⁹⁵Ag in the p3/2–f5/2–p1/2–g9/2 shell model with a Gaussian force

⁹⁵Ag is modelled as 19 protons and 20 neutrons outside an inert ⁵⁶Ni core, in the finite basis of the orbits 1p3/2, 0f5/2, 1p1/2 and 0g9/2 at ε = 0, 0.8, 1.1 and 3.5 MeV. They interact only through the force v exp(−r₁₂²/b²), for oscillator orbitals of length b, with v = −36, −24, 12 and 60 MeV in triplet-even, singlet-even, triplet-odd and singlet-odd states. Bound the ground-state energy E, the lowest of 29,440 levels.

Bounds are rounded outwards (lower ones down, upper ones up). Gaps come from the printed numbers.

Some diagonal elements of the interaction V, in MeV:
p1/2–p1/2, J = 0, 1: −0.45, −1.20
p1/2–g9/2, J = 4, 5: −1.20, −0.36 (T = 0) and 0.30, −0.26 (T = 1)
g9/2–g9/2, J = 0…9: −0.95, 1.08, −0.30, 0.16, −0.09, −0.16, 0.01, −0.53, 0.08, −2.03
Between J = 0 pairs in p3/2, f5/2, p1/2, g9/2, V ≈ [−1.33, −0.50, −1.25, −0.50; −0.50, −0.69, −0.26, −1.49; −1.25, −0.26, −0.45, −0.46; −0.50, −1.49, −0.46, −0.95].

Average over all determinants of protons (p3/2)⁴ (f5/2)⁶ (p1/2)² (g9/2)⁷, neutrons (p3/2)⁴ (f5/2)⁶ (p1/2)² (g9/2)⁸. Pair counts times means of the unrounded V, isospin 0 then 1, are 10·(−1.52905) + 18·(−0.37167) for p3/2–p3/2, 24·(−0.84393) + 72·0.00665 for p3/2–f5/2, 8·(−2.01930) + 24·(−0.33275) for p3/2–p1/2, 30·(−0.71230) + 90·(−0.00098) for p3/2–g9/2, 21·(−1.00964) + 45·(−0.07592) for f5/2–f5/2, 12·(−0.81827) + 36·0.01948 for f5/2–p1/2, 45·(−1.04165) + 135·(−0.08129) for f5/2–g9/2, 3·(−1.20222) + 3·(−0.44953) for p1/2–p1/2, 15·(−0.73480) + 45·(−0.01222) for p1/2–g9/2 and 30.8·(−0.79808) + 74.2·(−0.03945) for g9/2–g9/2. With Σε = 66.5, this centroid gives E ≤ −156.47.

H is the sum over 741 pairs of V + (ε₁ + ε₂)/38, whose lowest eigenvalues, with their (J, T), are at least −3.887 (1⁺, 0), −3.237 (1⁺, 0), −3.071 (0⁺, 1), −2.569 (3⁺, 0), −2.434 (2⁻, 0), −2.332 (2⁺, 0), −2.159 (3⁺, 0) and −2.146 (4⁻, 0). So E ≥ 741·(−3.887) ≥ −2880.27. By Sasaki's bound one pair state holds at most (39 − 1)/2 = 19 pairs, so filling the multiplets gives E ≥ 57·(−3.887) + 57·(−3.237) + 57·(−3.071) + 133·(−2.569) + 95·(−2.434) + 95·(−2.332) + 133·(−2.159) + 114·(−2.146) ≥ −1907.36.

Minimizing ⟨H⟩ over two-body density matrices that obey necessary conditions gives a lower bound. Coupled to good angular momentum, the matrix has 133 entries, with ⟨T²⟩ ≥ 3/4. D, Q and G require ⟨O†O⟩ ≥ 0 for O = aa, a†a† and a†a, and T1 and T2 require ⟨O†O + OO†⟩ ≥ 0 for a†a†a† and a†a†a, in blocks labelled by the rank, parity and isospin of O. Where a row's optimum clearly violates a block not yet imposed, one is named.
conditions | blocks, largest size | E ≥ | gap | violated eigenvalue | time
D | 26, 6 | −2437.99 | 53583% | G(1⁺, 0): −56 | 70 ms
DQ | 52, 6 | −172.93 | 287% | G(1⁺, 1): −0.27 | 0.1 s
DG | 58, 9 | −168.19 | 176% | Q(1⁺, 0): −0.30 | 0.2 s
DQG | 84, 9 | −164.16 | 81% | T2(11/2⁺, 1/2): −0.061 | 0.3 s
+T1 | 130, 34 | −164.16 | 81% | T2(11/2⁺, 1/2): −0.061 | 1 s
+T2 | 181, 102 | −162.54 | 43% | – | 9 s
From above, Hartree–Fock (0.7 s) gives −160.03 and diagonalization in the better parity sector (14,541 states, 27 s) gives −160.72. So −162.54 ≤ E ≤ −160.72 MeV, with the lower bound from the +T2 row, whose own certificate isn't printed. Gaps to that upper bound are shares of 4.25 MeV, the trial state's gain below the centroid.

In the trial state, the DQG certificate's squares make up its gap of 3.44 MeV (G 72%, Q 28%). Of its 32 G blocks, these matter most. Listed, from unrounded values, are the lowest eigenvalue at the DQ optimum, the MeV lost if the block is dropped, its squares' value in the trial state, and the main transitions in its leading square.
block | eigenvalue | loss | value | transitions
(1⁺, 1) | −0.27 | 0.73 | 0.90 | 31% g9/2→g9/2, 29% f5/2→p3/2, 19% p1/2→p1/2
(1⁺, 0) | −0.13 | 0.16 | 0.06 | 88% f5/2→f5/2, 7% p3/2→p3/2
(3⁺, 0) | −0.13 | 0.10 | 0.24 | 39% g9/2→g9/2, 35% f5/2→f5/2, 22% f5/2→p3/2
(5⁻, 0) | −0.16 | 0.096 | 0.17 | 44% g9/2→p1/2, 31% g9/2→p3/2, 17% g9/2→f5/2
(9⁺, 0) | −0.24 | 0.073 | 0.24 | 100% g9/2→g9/2
(7⁻, 0) | −0.16 | 0.071 | 0.14 | 80% g9/2→f5/2, 20% f5/2→g9/2
(3⁻, 0) | −0.16 | 0.049 | 0.07 | 92% g9/2→p3/2, 4% g9/2→f5/2
(0⁺, 1) | −0.04 | 0.025 | 0.04 | 40% f5/2→f5/2, 31% p1/2→p1/2, 25% p3/2→p3/2

The orbits' occupations (uncertified), and the number of pairs in the fullest J = 0 isotriplet, with I the total spin:
optimum | p3/2 | f5/2 | p1/2 | g9/2 | pairs | ⟨I²⟩
DQ | 7.87 | 11.49 | 3.91 | 15.73 | 8.02 | 27.9
DQG | 7.95 | 11.50 | 3.96 | 15.59 | 4.22 | 18.4
+T1 | 7.95 | 11.50 | 3.96 | 15.59 | 4.22 | 18.4
+T2 | 7.96 | 11.60 | 3.97 | 15.47 | 3.62 | 12.1
Hartree–Fock | 8.00 | 12.00 | 4.00 | 15.00 | 3.00 | 360.8
diagonalization | 7.99 | 11.75 | 3.99 | 15.28 | 3.19 | 24.8

With ⟨H⟩ ≤ −160.72 added, the last rung proves that the lowest state has, on average, 7.49 to 8.00 nucleons in p3/2, 10.57 to 12.00 in f5/2, 3.51 to 4.00 in p1/2 and 15.00 to 16.58 in g9/2.